Whole electrons as constraints: BeBr as its bond stretches, (7e, 7o)

The bond length is set to r = 1.99, 4, 5 and 6.4 Å. At each point H is the Coulomb Hamiltonian of 7 electrons in the 7 active orbitals of a ²A₁ CASSCF/cc-pVDZ solution, with 16 inner orbitals (9 a₁, 1 a₂, 3 b₁, 3 b₂) kept full. This finite model is defined by its integrals in double precision, and its lower bounds say nothing about the continuum.

The active orbitals are rotated to diagonalize their Löwdin population on one side of the bond, A (Be), assigned to A if that exceeds ½, and made natural within each side. At 6.4 Å, A has orbitals 1 and 2 of these (C2v labels), where outer means beyond the valence shells:
1 (a₁): Be 2sσ
2 (a₁): Be 2pσ
3 (b₁): Br 4pπ
4 (b₂): Br 4pπ
5 (a₁): Br 4pσ
6 (b₁): outer Br dπ
7 (b₂): outer Br dπ

E(r) is H's lowest doublet eigenvalue, in millihartree (mEh) from −2587.099 hartree, and the stretching energy is E(6.4 Å) − E(1.99 Å). Do the density-matrix lower bounds share out fractions of an electron, and what does it buy to forbid that?

Energy bounds are rounded outwards (lower ones down, upper ones up). The gaps and percentages that follow come from the printed numbers.

⟨H⟩ is linear in the one- and two-electron density matrices (the moments), so its minimum under conditions that every state obeys is a lower bound, here certified in interval arithmetic. The minimizing moments are called the optimum. With annihilators a, occupations n = a†a and their total N, ⟨B†B⟩ ≥ 0 for any linear combination B of monomials aa (D), a†a† (Q) or a†a (G). For aaa (T1) or a†aa (T2), the three-electron terms cancel in ⟨B†B + BB†⟩ ≥ 0. With S_z = S = 1/2, the sum rules are ⟨X(N↑ − 4)⟩ = ⟨X(N↓ − 3)⟩ = ⟨XS₊⟩ = 0 for X = 1 or a†a.

A count K, meaning a sum of occupations with integer coefficients, has integer eigenvalues, so ⟨(K − j)(K − j − 1)⟩ ≥ 0 for every whole j. This cut is linear in the moments. It says that if ⟨K⟩ has the fractional part f, then K's variance is at least f(1 − f), where G only asks for 0.

Full CI gives a numerically exact trial state Ψ, and a stretching energy of 132.397 mEh. Each lower bound below is followed by its gap to the trial energy, as a share of that. N_A counts the active electrons on A, and is listed by its mean and variance (rounded and uncertified). A ! marks a variance that no state could have.
r | E ≤ | N_A in Ψ | E ≥ by DQG | its N_A | E ≥ by DQG+T1+T2 | its N_A
1.99 Å | −0.411 | 1.011, 0.017 | −4.47 (3.1%) | 1.012, 0.017 | −0.484 (0.055%) | 1.011, 0.017
4 Å | 131.491 | 1.990, 0.017 | 127.19 (3.2%) | 1.994, 0.015 | 131.471 (0.015%) | 1.990, 0.017
5 Å | 131.850 | 2.000, 0.001 | 126.92 (3.7%) | 1.995, 0.002 ! | 131.828 (0.017%) | 2.000, 0.001
6.4 Å | 131.986 | 2.000, 0.000 | 127.11 (3.7%) | 1.997, 0.000 ! | 131.933 (0.040%) | 2.000, 0.000
So at 6.4 Å, DQG shares the charge between the sides as no state or mixture of states could. (A's number of orbitals is 2 at 6.4 Å but 1 at 1.99 Å, which shifts N_A between rows by itself.)

At 6.4 Å, Ψ has the leading weights |2022100⟩ 0.941, |0222100⟩ 0.052, |2011111⟩ 0.0025, |2002120⟩ 0.0018 (digits are occupations), and the mean occupations 1.89, 0.11, 1.99, 1.99, 1.00, 0.01, 0.01. The DQG optimum has 1.88, 0.11, 1.63, 1.63, 1.72, 0.01, 0.01. Another doublet lies within 1 mEh of Ψ, so a difference in occupations need not be an error. A search over coefficients 0 and ±1 now adds, at first one at a time, cuts that are violated by over 0.001 (n with no arrow counts both spins). Each line describes the optimum under the cuts above it, only the first few are shown, and a sum marked ≈ was taken before rounding. From DQG, each line's cut is the best of up to six tried, except an opening one for N_A.

From DQG, where E ≥ 127.11:
K = N_A = n₁ + n₂ has the mean 1.9973 and the variance 0.0004, below 0.9973×0.0027 = 0.0027 (in Ψ, 2.0000 and 0.0000). Imposing ⟨(K − 1)(K − 2)⟩ ≥ 0 gives E ≥ 127.14, with 0.6% of the gap closed.
K = n₅↑ + n₆↓ + n₇↓ − n₅↓ − n₆↑ − n₇↑ has the mean 0.259 and the variance 0.181, below 0.259×0.741 = 0.192 (in Ψ, 1.000 and 0.004). Imposing ⟨K(K − 1)⟩ ≥ 0 gives E ≥ 127.30, with 3.9% of the gap closed so far.
K = n₃ + n₅↑ + n₆ + n₇↓ − n₇↑ has the mean 2.6174 and the variance 0.2307, below 0.6174×0.3826 = 0.2362 (in Ψ, 2.9999 and 0.0030). Imposing ⟨(K − 2)(K − 3)⟩ ≥ 0 gives E ≥ 127.32, with 4.3% of the gap closed so far.
K = n₄ + n₅↑ + n₆↓ + n₇ − n₆↑ has the mean 2.6328 and the variance 0.2238, below 0.6328×0.3672 = 0.2324 (in Ψ, 2.9999 and 0.0030). Imposing ⟨(K − 2)(K − 3)⟩ ≥ 0 gives E ≥ 127.39, with 5.7% of the gap closed so far.

At 4 Å, the orbitals are 1 [Be 2sσ, a₁], 2 [Be 2pσ, a₁], 3 [Br 4pπ, b₁], 4 [Br 4pπ, b₂], 5 [Br 4pσ, a₁], 6 [outer Br dπ, b₁] and 7 [outer Br dπ, b₂], with the first 2 on A. Ψ has the leading weights |2022100⟩ 0.921, |0222100⟩ 0.052, |1022200⟩ 0.012, |2122000⟩ 0.0038, and the mean occupations 1.88, 0.11, 1.99, 1.99, 1.01, 0.01, 0.01. The DQG optimum has 1.87, 0.13, 1.70, 1.70, 1.59, 0.01, 0.01.

From DQG, where E ≥ 127.19:
K = n₁↓ + n₂↓ + n₅↓ + n₆↑ + n₇↑ − n₃↑ − n₄↑ − n₆↓ − n₇↓ has the mean −0.408 and the variance 0.220, below 0.592×0.408 = 0.242 (in Ψ, −0.993 and 0.015). Imposing ⟨K(K + 1)⟩ ≥ 0 gives E ≥ 127.33, with 3.3% of the gap closed.
K = n₁ + n₂↑ + n₅↑ has the mean 2.9292 and the variance 0.0613, below 0.9292×0.0708 = 0.0658 (in Ψ, 2.9312 and 0.0642). Imposing ⟨(K − 2)(K − 3)⟩ ≥ 0 gives E ≥ 127.45, with 6.0% of the gap closed so far.
K = n₃ + n₆↓ + n₇↓ − n₇↑ has the mean 1.7026 and the variance 0.2041, below 0.7026×0.2974 = 0.2090 (in Ψ, 1.9966 and 0.0054). Imposing ⟨(K − 1)(K − 2)⟩ ≥ 0 gives E ≥ 127.50, with 7.2% of the gap closed so far.
K = n₄ + n₆↓ + n₇↓ − n₆↑ has the mean 1.7175 and the variance 0.1968, below 0.7175×0.2825 = 0.2027 (in Ψ, 1.9966 and 0.0054). Imposing ⟨(K − 1)(K − 2)⟩ ≥ 0 gives E ≥ 127.58, with 9.1% of the gap closed so far.
K = n₁↓ + n₂↓ + n₅↓ + n₆↑ + n₇↑ − n₇↓ has the mean 1.5931 and the variance 0.2331, below 0.5931×0.4069 = 0.2413 (in Ψ, 1.0034 and 0.0052). Imposing ⟨(K − 1)(K − 2)⟩ ≥ 0 gives E ≥ 127.61, with 9.8% of the gap closed so far.

The lower bounds after up to 92 such cuts each (at most 12 a round), with the share of each gap that the cut for N_A alone closes, and that all of them close (– if the search found none violated by over 0.001 at the start, or there was no gap):
r | DQG and cuts | N_A alone | all cuts | DQG+T1+T2 and cuts | N_A alone | all cuts
1.99 Å | −4.25 (2.9%) | – | 5.4% | −0.484 (0.055%) | – | –
4 Å | 127.93 (2.7%) | – | 17% | 131.471 (0.015%) | – | –
5 Å | 127.53 (3.3%) | 0.4% (E ≥ 126.94) | 12% | 131.828 (0.017%) | – | –
6.4 Å | 127.73 (3.2%) | 0.6% (E ≥ 127.14) | 13% | 131.933 (0.040%) | – | –

At 6.4 Å, DQG with cuts (17 s, the whole search included) is still looser than DQG+T1+T2 without (5.1 s). In this orbital space the stretching energy is at least 127.11 − (−0.411) = 127.521 mEh by DQG, and at least 131.933 − (−0.411) = 132.344 by DQG+T1+T2.